Model of an ion on its second red and first blue sidebands with a Kerr term: lowest level of a sector

A doublet (σz = ±1, σ₊ = σ₋† = |↑⟩⟨↓|) couples to an untruncated oscillator a. In units of a's quantum,
H = a†a + 2.5σz + 0.25a†²a² + 0.1(a²σ₊ + a†²σ₋) + 0.8(a†σ₊ + aσ₋).
Enclose the lowest energy E among the states that H connects to |0,↓⟩ (no quanta).

Bounds are rounded outwards (lower ones down, upper ones up). Gaps, misses and percentage errors come from the printed numbers.

a²σ₊ annihilates |0,↓⟩, and a†σ₊ and a†²σ₋ alternately generate |0,↓⟩, |1,↑⟩, |3,↓⟩, |4,↑⟩, |6,↓⟩, …. In this chain d(n) = ⟨n|H|n⟩ and β(n) = ⟨n−1|H|n⟩², counting sites from 0.
|3j,↓⟩: d(2j) = 3j − 2.5 + 0.25(3j)(3j−1) = 2.25j² + 2.25j − 2.5, β(2j) = 0.01(3j)(3j−1).
|3j+1,↑⟩: d(2j+1) = (3j+1) + 2.5 + 0.25(3j+1)(3j) = 2.25j² + 3.75j + 3.5, β(2j+1) = 0.64(3j+1).
Thus d = −2.5, 3.5, 2, 9.5, 11, 20, 24.5, 35, … and β = 0, 0.64, 0.06, 2.56, 0.3, 4.48, 0.72, 6.4, ….

For any weight q > 0, a link can lower the energy by at most qψ(n)² + (β/q)ψ(n−1)², by a completed square. So H ≥ diag R, with R(n) = d(n) − q(n) − β(n+1)/q(n+1) and q(0) = 0. The weights q(2j) = 3j and q(2j+1) = 2.5(3j+1) give
R(2j) = 2.25j² + 2.25j − 2.5 − 3j − 0.256 = 2.25j² − 0.75j − 2.756,
R(2j+1) = 2.25j² + 3.75j + 3.5 − 2.5(3j+1) − 0.01(3j+2) = 2.25j² − 3.78j + 0.98.
So R = −2.756, 0.98, −1.256, −0.55, 4.744, … and E ≥ R(0) = −2.756.

Now keep sites 0 to 3 exact. For the tail, q(2j) = 1.25(3j) and q(2j+1) = 2.5(3j+1) give
R(2j) = 2.25j² + 2.25j − 2.5 − 1.25(3j) − 0.256 = 2.25j² − 1.5j − 2.756,
R(2j+1) = 2.25j² + 3.75j + 3.5 − 2.5(3j+1) − 0.008(3j+2) = 2.25j² − 3.774j + 0.984.
Beyond site 3, R(n) ≥ R(5) = 2.436 ≥ x = −2.6052, so there the pivots of H − x, eliminated inwards by p(n) = d(n) − x − β(n+1)/p(n+1), are at least q(n). From q(4) = 7.5, rounding down:
p(3): 12.1052 − 0.3/7.5 → 12.0652
p(2): 4.6052 − 2.56/12.0652 → 4.393
p(1): 6.1052 − 0.06/4.393 → 6.0915
p(0): 0.1052 − 0.64/6.0915 → 0.0001
All are positive, so E ≥ −2.6052. The state ψ = (100, −13, 1) has Σψ² = 10170 and Σdψ² = −25000 + 591.5 + 2 = −24406.5, and the links subtract 2(1300√0.64 + 13√0.06) ≥ 2086.3, so ⟨H⟩ ≤ (−24406.5 − 2086.3)/10170 ≤ −2.6049.

The coupling lowers the level by S = d(0) − E ≈ 0.105. Each row is a separate certificate, whose pivots keep more digits than the worked ones.
last site kept | lower (pivots) | upper (chain cut there) | gap/S | time
1 | −2.60511 | −2.60483 | 0.0027 | 3 ms
2 | −2.605069 | −2.605055 | 1.3e-4 | 3 ms
3 | −2.605066029 | −2.605065991 | 3.6e-7 | 3 ms

The bound −2.756 misses by 144% of S, of which 42% is ⟨R⟩ − R(0) and 58% the dropped squares. Uncertified, ⟨a†a⟩ ≈ 0.0171 and ⟨σz⟩ ≈ −0.966.

Second-order perturbation theory about site 0 gives −2.5 − 0.64/6 ≈ −2.6066667, which is too low by 1.5% of S. Fourth order adds (0.64/6²)(0.64/6 − 0.06/4.5) ≈ 0.0016593, and the sum, −2.6050074, is too high by 0.056% of S.

With the couplings scaled by λ, new round weights, and the miss and S taken from each row's upper bound:
λ | bound from the least R | E | its miss/S
0.25 | −2.51600 | [−2.50667, −2.50666] | 140%
0.5 | −2.5640 | [−2.5266, −2.5265] | 142%
1.5 | −2.980 | [−2.733, −2.732] | 107%
2 | −3.460 | [−2.904, −2.903] | 138%
3 | −4.300 | [−3.359, −3.358] | 110%